Partition function of an Ising spin glass on a 2×2×3 cubic block

Spins σ = ±1 on sites a to l have H = −ΣJσσ′ over 20 bonds.
J = 1: ab, ae, bf, dh, fh, gh, hl, ik, jl
J = −1: ac, bd, cd, cg, ef, eg, ei, fj, gk, ij, kl
Bound ln Z at kT = 2.

Bounds are rounded outwards (lower ones down, upper ones up), and the gaps between them come from the printed numbers.

As a trial state, keep only the tree ae, bd, cg, dh, ef, fj, gh, hl, ij, ik, kl. Correlations multiply along it, with t = tanh(1/2) = 0.4621, so the other bonds' J⟨σσ⟩ are: ab via efjiklhd, −t⁹; ac via efjiklhg, t⁹; bf via dhlkij, t⁷; cd via gh, t³; eg via fjiklh, −t⁷; ei via fj, t³; fh via jikl, −t⁵; gk via hl, t³; jl via ik, t³. Gibbs–Bogoliubov adds (4t³ − t⁵)/T to 12 ln 2 + 11 ln cosh(1/2), so ln Z ≥ 9.825. Retuning the tree's correlations gives 9.933, with gh moving most, to 0.70.

If a random tree contains each bond with probability ρ, then H is the mean of tree models with couplings J/ρ, and convexity bounds ln Z from above. With the two trees
ac, bd, cd, cg, ef, ei, gh, hl, ik, jl, kl
ab, ae, bf, cg, dh, eg, fh, fj, gk, ij, kl
equally likely, ln Z ≤ 12 ln 2 + 9 ln cosh(1) + 2 ln cosh(1/2) ≤ 12.463. Over all 31,500 spanning trees, ρ is the effective resistance: 67/140 on ef, eg, fh, gh; 59/105 on ae, bf, cg, dh, ei, fj, gk, hl; 241/420 on ab, ac, bd, cd, ij, ik, jl, kl. That gives 12.358.

Any n sites can hold Σρ ≤ n − 1, and within that limit the best ρ evens out |J|/ρ. The densest part is the whole graph, with Σ|J| = 20 for eleven tree bonds. So ln Z ≤ 12 ln 2 + 11 ln cosh(10/11) ≤ 12.348, whatever the signs.

Splitting Z by the relative signs of some spins merges them into one, which feels the sum of their fields. Each line bounds one branch's ln Z with its own best ρ, after any constant ΣJσσ′/T among the merged spins.
a = f: field 2b − c + h − j; 11 ln 2 + ln cosh(1) + 9 ln cosh(8/9) ≤ 11.226
a = −f: field −c + 2e − h + j; 11 ln 2 + ln cosh(1) + 8 ln cosh(15/16) + ln cosh(1/2) ≤ 11.275
a = f = d: field b − 2c + 2h − j; 10 ln 2 + 3 ln cosh(1) + 5 ln cosh(9/10) + ln cosh(1/2) ≤ 10.1521
a = f = −d: field 3b − j; 10 ln 2 + ln cosh(3/2) + 6 ln cosh(3/4) + 2 ln cosh(1/2) ≤ 9.5768
a = −f = d: field −b − 2c + 2e + j; 10 ln 2 + 3 ln cosh(1) + 5 ln cosh(9/10) + ln cosh(1/2) ≤ 10.1521
a = −f = −d: field b + 2e − 2h + j; 10 ln 2 + 7 ln cosh(1) + 2 ln cosh(1/2) ≤ 10.2082
a = f = d = l: field b − 2c + 3h − k; 9 ln 2 + ln cosh(3/2) + 3 ln cosh(1) + 2 ln cosh(3/4) + 2 ln cosh(1/2) ≤ 9.1519
a = f = d = −l: field b − 2c + h − 2j + k; 9 ln 2 + 2 ln cosh(1) + 5 ln cosh(9/10) + ln cosh(1/2) ≤ 9.0252
a = f = −d = l: field 3b + h − k; 9 ln 2 + ln cosh(3/2) + 5 ln cosh(7/10) + 2 ln cosh(1/2) ≤ 8.4704
a = f = −d = −l: field 3b − h − 2j + k; 9 ln 2 + ln cosh(3/2) + ln cosh(1) + 5 ln cosh(4/5) + ln cosh(1/2) ≤ 9.1015
a = −f = d = l: field −b − 2c + 2e + h + 2j − k; 9 ln 2 + 6 ln cosh(13/12) + ln cosh(1) + ln cosh(1/2) ≤ 9.7841
a = −f = d = −l: field −b − 2c + 2e − h + k; 9 ln 2 + 6 ln cosh(1) + 2 ln cosh(1/2) ≤ 9.0813
a = −f = −d = l: field b + 2e − h + 2j − k; 9 ln 2 + 6 ln cosh(1) + 2 ln cosh(1/2) ≤ 9.0813
a = −f = −d = −l: field b + 2e − 3h + k; 9 ln 2 + ln cosh(3/2) + 4 ln cosh(1) + 3 ln cosh(1/2) ≤ 9.1893
The table sums Z over these branches and those of further splits, giving each its own retuned tree for the lower bound. The spins are picked greedily for the upper bound, in an untimed search. Gaps are relative to ln Z − 12 ln 2, which by enumeration is 2.310.
spins merged | ln Z ≥ | ln Z ≤ | gap | time
af | 10.099 | 11.944 | 80% | 0.1 s
afd | 10.318 | 11.439 | 49% | 0.2 s
afdl | 10.443 | 11.247 | 35% | 0.3 s
afdlg | 10.557 | 10.842 | 12% | 0.3 s
afdlgi | 10.627 | 10.628 | 0.043% | 0.09 s

Of eleven rings of 4 bonds, abdc, abfe, acge, bdhf, egki and fhlj are frustrated. Enumeration gives the levels −14 (×2), −12 (×20), −10 (×70), −8 (×152), … and ln Z = 10.628. Bethe's choice ρ = 1 gives 10.720, which the bounds already show to be too high. At other temperatures, without branching, ln Z is bounded as follows.
T | tree ≥ | exact | reweighted ≤
8 | 8.40 | 8.47 | 8.60
4 | 8.67 | 8.93 | 9.42
1 | 15.33 | 15.87 | 20.98
1/2 | 28.78 | 28.87 | 40.71